Delsarte–Yudin and Cohn–Woo three-point bounds for 34 axes on ℝP⁵ with the long-range repulsion −r^(3/2)

N = 34 undirected axes in ℝ⁶ act as classical particles. Two at an angle θ have the distance r = sin θ. The energy E sums −r^(3/2) over all 561 pairs, and E₀ is its minimum.

Bounds are rounded outwards (lower ones down, upper ones up). The percentages that pairs and triples leave or close come from the printed bounds, and shares of the slack are rounded so that they add up.

With t = cos²θ, a pair has f(t) = −(1 − t)^(3/4). The zonal polynomials of ℝP⁵ are P₁ = (6t − 1)/5, P₂ = (80t² − 48t + 3)/35, P₃ = (112t³ − 120t² + 30t − 1)/21, P₄ = (2304t⁴ − 3584t³ + 1680t² − 240t + 5)/165, … By the addition theorem, each structure factor S_k = 1 + (1/17) Σ_pairs P_k(t) is a sum of squares. For h = Σ c_k P_k,
E = 578 c₀ − 17 h(1) + Σ_pairs (f − h) + 17 Σ_(k≥1) c_k S_k,
so E₀ ≥ 578 c₀ − 17 h(1) if h ≤ f and c₁, c₂, … ≥ 0.

Where should h touch f? The uniform moments are ⟨t^j⟩ = 1/6, 1/16, 1/32, … If S₁ to S_m vanished, a particle's 33 partners would have Σ t^j = 34⟨t^j⟩ − 1 = 14/3, 9/8, 1/16, … up to j = m. Rule m, the Gauss or Radau quadrature for these sums, puts w partners at each root t of a polynomial. As f's derivatives are nonnegative, its Hermite interpolant there is an h ≤ f. Each has c_k ≥ 0, and proves E₀ ≥ 17 Σ w f. The last column is the rule's own 1 + Σ w P_(m+1)(t), which no real configuration can make negative. All entries are calculated from the unrounded t and w.
m | polynomial | t (w) | f(t) | lower bound | S_(m+1)
1 | 99t − 14 | 0.141 (33) | −0.8919 | −500.381 | −1.1
2 | t(112t − 27) | 0 (13.64), 0.241 (19.36) | −1.000, −0.8131 | −499.4979 | 1.1
At m = 3, 520t² + 108t − 33 has a root outside (0, 1). Rule 2 has S₄ = 1.7, S₅ = 0.19, S₆ = 1.5, S₇ = 0.93, S₈ = 0.90, and nothing negative up to k = 14, so by duality those degrees add nothing.

For an explicit h of degree 2, round the nodes to 0, 0.25, 0.25 (doubled where h is tangent). Calculated unrounded and shown to 7 decimals, f's divided differences are
order 0: −1, −0.8059274, −0.8059274
order 1: 0.7762902, 0.8059274
order 2: 0.118549
h = −1 + 0.7762902t + 0.118549t(t − 0.25)
= −1 + 0.746653t + 0.118549t²
= −0.8681485 + 0.6814853 P₁ + 0.0518652 P₂.
Here f − h = t(t − 0.25)² f⁽³⁾(ξ)/6 ≥ 0, h(1) = −0.134798 and E₀ ≥ −499.499.

Could real particles follow rule 2? Call its shells A, B. The polynomials ℓ_a = Σ ℓ_ak P_k that are 1 on shell a and 0 on the others are 0.3086 − 3.4568 P₁, 0.6914 + 3.4568 P₁. Sums of their products would be uniform averages, so a pair in shell c, at t, would carry 34 Σ ℓ_ak ℓ_bk P_k(t)/n_k − ℓ_a(1)δ_bc − ℓ_b(1)δ_ac triangles with the other sides a and b, where n_k = 1, 20 counts harmonics. The table uses the unrounded t and ℓ.
ab on c | Gram determinant (best signs) | count
AA on A | 1 | 5.472
AB on A | 0.759 | 7.17
BB on A | 0.518 | 12.188
AA on B | 0.759 | 5.053
AB on B | 0.518 | 8.589
BB on B | 0.514 | 9.769
The counts aren't all integers.

For three distinct particles x, y, z let u = x·y, v = x·z, p = y·z − uv and q = (1 − u²)(1 − v²). The zonal polynomials of the azimuths about x become Q₀ = 1, Q₁ = p, Q₂ = (5p² − q)/4, Q₃ = (7p³ − 3pq)/4, Q₄ = (21p⁴ − 14p²q + q²)/8, Q₅ = (33p⁵ − 30p³q + 5pq²)/8, … Averaged over triples, for i, j of the parity of k, M_k[i, j] = 32⟨u^i v^j Q_k⟩ + ⟨u^(i+j) (1 − u²)^k⟩ is positive semidefinite, by the same addition theorem, and the Gram determinant requires q ≥ p². A semidefinite program adds this up to total degree D, and interval arithmetic verifies its bound (D = 24 lost precision and is left out).
D | moments | nearest shells t (w) with w > 0.06, uncertified | lower bound | seconds
8 | 14 | 0 (13.6), 0.24 (19.4) | no gain | 0.2
12 | 33 | 0 (13.6), 0.24 (19.4) | no gain | 0.4
16 | 63 | 0 (13.6), 0.24 (19.4) | no gain | 1.1
20 | 107 | 0.0001 (13.6), 0.21 (3.4), 0.25 (16) | −499.4970 | 2.7

The best of 1000 numerical descents has, numerically, 11 kinds of site, with t from 0 to 0.375. Its verified energy gives −499.4970 ≤ E₀ ≤ −499.4704. Random positions average −486.47, so the correlation energy (the amount that the upper bound saves) is 13.00. Pairs alone leave 0.21% of the correlation energy. Triples close 0% of that at D = 8, 0% at D = 12, 0% at D = 16 and 3.3% at D = 20, leaving 0.20%.

At D = 20 the gain over pairs (uncertified) falls to 74% without M₁, 7% without M₂, 6% without M₃ and 95% without M₅. It stays above 95% without any one of q ≥ p², M₀ and M₄. These tests don't cover the other constraints. S₁ to S₄ are 0, 0, 1.1, 1.7 in the relaxed optimum (where 0 means under 10⁻⁴) and 8.7×10⁻⁶, 0.0046, 1.2, 1.4 in the trial. On the trial, the certificate's slack comes from M₃ (42%), penalized triangles (24%), M₅ (11%), M₈ (10%), M₂ (8%) and smaller terms (5%). No pair's slack can exceed the gap, so interval bounds on it show that a ground state has every r ≥ 0.15.